Two-mode Dicke model of 20 + 5 qubits with a diamagnetic term and a direct dipole coupling

Qubits with Pauli matrices X, Y, Z form groups of N = 20 and 5, and Σₛ sums over group s. They couple to two untruncated modes through q = a + a†, q′ = b + b† and yₛ = ΣₛXᵢ/√Nₛ. In units of a's quantum,
H = a†a + 2.25b†b + 0.75Σ₁Zᵢ + Σ₂Zᵢ + 0.25q² + 0.2qy₁ + 0.6qy₂ − 0.6q′y₁ + 0.5q′y₂ − 0.1y₁y₂.
Enclose the ground energy E over all spin sectors, and ⟨q²⟩.

Bounds and percentage ranges are rounded outwards (lower ends down, upper ends up), and product states' energies are rounded up. Gaps and percentage errors come from the printed numbers.

With |A|² = A†A, a†a = |a − a†|²/4 + q²/4 − 1/2, so the commuting coordinates x = (q, q′, y₁, y₂) have the potential xᵀKx/4, with K = [2, 0, 0.4, 1.2; 0, 2.25, −1.2, 1; 0.4, −1.2, 0, −0.2; 1.2, 1, −0.2, 0]. The qubits' splittings are Δ = 1.5, 2. If each group were an oscillator (Holstein–Primakoff), the squared frequencies would be the eigenvalues of diag(1, 2.25, 1.5, 2)(K + diag(0, 0, 1.5, 2)), so z⁴ − 13.3125z³ + 50.665625z² − 57.14025z + 19.5318 = 0 and z ≈ 0.708, 0.877, 4.15, 7.57. The unrounded roots estimate E as (Σ√z − 6.75)/2 − 20 ≈ −20.0910. A product state with ⟨X⟩ = 0, 0, and each mode in its best Gaussian state, gives E ≤ −19.7928. Ritz's method on 18240 permutation-symmetric states about it gives E ≤ −20.0796, a gain of C ≈ 0.287.

From below, subtract |A|²/4 for one operator A on each mode and each qubit, as if the ground state were a Gaussian in x.
For a: A = (a − a†) + 1.29q − 0.03q′ + 0.14y₁ + 0.39y₂. Its commutator leaves (1.29 − 1)/2 = 0.145.
For b: A = 1.5(b − b†) − 0.04q + 1.39q′ − 0.51y₁ + 0.38y₂. Its commutator leaves (2.085 − 2.25)/2 = −0.0825.
For a qubit of group 1: A = −icY + 1.24(X − y₁/√20) + (0.17q − 0.41q′ + 1.11y₁ − 0.02y₂)/√20. Its own X has the weight 1.24 + (1.11 − 1.24)/20 = 1.2335, so c = 1.5/1.2335 ≈ 1.216052 makes the commutator supply 0.75Z. In the sum over the group, Σ(X − y/√N)² = N − y² and its cross terms cancel, so the group costs 20(c² + 1.24²)/4 ≤ 15.082.
For a qubit of group 2: A = −icY + 1.46(X − y₂/√5) + (0.53q + 0.34q′ − 0.02y₁ + 1.34y₂)/√5. Its own X has the weight 1.46 + (1.34 − 1.46)/5 = 1.436, so c = 2/1.436 ≈ 1.39276, and the cost is 5(c² + 1.46²)/4 ≤ 5.0893.
Let W's rows be the linear forms in x that end each A. What is left of K is
K + diag(0, 0, 1.24², 1.46²) − WᵀW = [0.0245, −0.0162, 0.0209, 0.0053; −0.0162, 0.0333, −0.025, 0.0197; 0.0209, −0.025, 0.0254, −0.0118; 0.0053, 0.0197, −0.0118, 0.0391].
That is positive semidefinite, with the nonzero pivots 0.025, 0.023, 0.0020, 0.0026, so E ≥ 0.145 − 0.0825 − 15.082 − 5.0893 = −20.1088.

With more digits, and with parts of W left out:
restriction | lower bound | gap/C | time
no x in the modes' A (adiabatic) | −21.628 | 5.4 | 10 ms
W diagonal | −21.547 | 5.1 | 10 ms
no q or q′ in the qubits' A | −20.334 | 0.89 | 10 ms
no y in the modes' A | −20.371 | 1.0 | 10 ms
no restriction | −20.0830 | 0.012 | 10 ms
The oscillator estimate is too low by 2.7% to 4.0% of C.

Re-optimized squares give H + 0.05q² ≥ −20.0397 and H − 0.05q² ≥ −20.1302. Subtracting E ≤ −20.0796 and dividing shows 0.798 ≤ ⟨q²⟩ ≤ 1.012 in the ground state, where a's vacuum has 1.

With one thing changed, and C taken afresh in each row:
change | product state's ⟨X⟩ | its energy | oscillator estimate | E | gap/C
mode–qubit couplings × 0.25 | 0, 0 | −19.7928932 | −19.8105108 | [−19.8104886, −19.8104798] | 5.0e-4
× 0.5 | 0, 0 | −19.792893 | −19.856864 | [−19.856603, −19.856503] | 0.0016
× 0.75 | 0, 0 | −19.79289 | −19.94274 | [−19.94118, −19.94055] | 0.0043
× 1.5 | 0.622, −0.8 | −20.912 | unstable | [−21.497, −21.211] | 0.96
× 2 | 0.897, −0.951 | −28.972 | unstable | [−29.346, −29.058] | 3.3
each N × 4 | 0, 0 | −79.7928 | −80.0910 | [−80.0889, −80.0877] | 0.0041
each N × 20 | 0, 0 | −399.79289 | −400.09101 | [−400.09058, −400.09032] | 8.7e-4